Barta's bound for the XY model on an open chain of 14

For 14 spins 1/2, H = Σ (SᵢˣSⱼˣ + SᵢʸSⱼʸ) over 13 bonds: 1–2, 2–3, 3–4, 4–5, 5–6, 6–7, 7–8, 8–9, 9–10, 10–11, 11–12, 12–13, 13–14. Bound the lowest energy E with total Sᶻ = 0, and the step from E to the lowest energy with Sᶻ = 1.

Bounds are rounded outwards (lower ones down, upper ones up) unless marked “about”, and the stars' minima are rounded down. Errors and the step's range come from the printed bounds.

Rotating the sublattice {1,3,5,7,9,11,13} by π about z (Marshall) makes every exchange element −1/2, so E ≥ min Hψ/ψ for any ψ > 0 on the 3432 configurations with 7 spins down. If a counts antiparallel bonds, ψ = 1 has Hψ/ψ = −0.5a. As a is at most 13 and averages 13×2×7×7/(14×13) = 7, −6.5 ≤ E ≤ −3.500.

Take ψ = tᵃ with t = 1.19. Exchanging an antiparallel bond's spins adds −½t^(the change in a) to the diagonal energy. The worst configuration at each a:
a | configurations | down spins of the worst | Hψ/ψ
13 | 2 | {1,3,5,7,9,11,13} | −½(2t⁻¹ + 11t⁻²) ≥ −4.725
12 | 12 | {2,3,5,7,9,11,13} | −½(t + 1 + t⁻¹ + 9t⁻²) ≥ −4.693
11 | 72 | {1,4,5,7,9,11,13} | −½(t² + t + 1 + t⁻¹ + 7t⁻²) ≥ −4.695
10 | 180 | {2,3,6,7,9,11,13} | −½(2t² + t + 1 + t⁻¹ + 5t⁻²) ≥ −4.697
9 | 450 | {1,4,5,8,9,11,13} | −½(3t² + t + 1 + t⁻¹ + 3t⁻²) ≥ −4.699
8 | 600 | {2,3,6,7,10,11,13} | −½(4t² + t + 1 + t⁻¹ + t⁻²) ≥ −4.701
7 | 800 | {1,4,5,8,9,12,13} | −½(5t² + 2t) ≥ −4.731
6 | 600 | {2,3,4,7,8,11,12} | −½(5t² + t) ≥ −4.136
5 | 450 | {1,2,3,6,7,10,11} | −½(5t²) ≥ −3.541
4 | 180 | {3…7,10,11} | −½(4t²) ≥ −2.833
3 | 72 | {1…5,8,9} | −½(3t²) ≥ −2.125
2 | 12 | {3…9} | −½(2t²) ≥ −1.417
1 | 2 | {1…7} | −½(t²) ≥ −0.709
So E ≥ −4.731. Raising t worsens the row a = 7, and lowering it a = 13. Numerically, those values of a hold 7.7% and 1.6% of the true state's weight.

For comparison, a star of d bonds with Sᶻ = m has its lowest level at −Δ/4 − ½√((d+1)²/4 + (Δ² − 1)m²) if |m| ≤ (d − 1)/2, where Δ = 0 is the zz coupling. Its polarized states, at Δd/4, lie higher. H is the sum of the stars of 1 and 2 bonds around {1,3,5,7,9,11,13}, with the minima −2/4 and −½√(1.5² − 1×0.5²), so E ≥ −0.5 − 6×0.708 = −4.748.

The eigenvector certifies −4.28339 ≤ E ≤ −4.28338. Barta's and Rayleigh's bounds, each optimized, with parameters counted after symmetry and errors relative to that upper end:
  tᵃ (1 parameter): −4.728 (10%) and −4.069 (5.0%)
  a factor per bond (7 parameters): −4.611 (7.6%) and −4.115 (3.9%)
  + pairs at distance 2 (13 parameters, 0.1 s): −4.588 (7.1%) and −4.218 (1.5%)
  + all pairs (42 parameters, 0.6 s): −4.28339 (<0.001%) and −4.28338 (<0.001%)
Rayleigh's best t is about 1.392, and at its unrounded value Barta's bound is about −6.2.

With 6 spins down, such functions give [−4.17886, −4.17885]. So by them alone the step lies between −4.17886 + 4.28338 = 0.10452 and −4.17885 + 4.28339 = 0.10454. That sector's eigenvector certifies [−4.17886, −4.17885], and the two eigenvectors put the difference in [0.10452, 0.10454].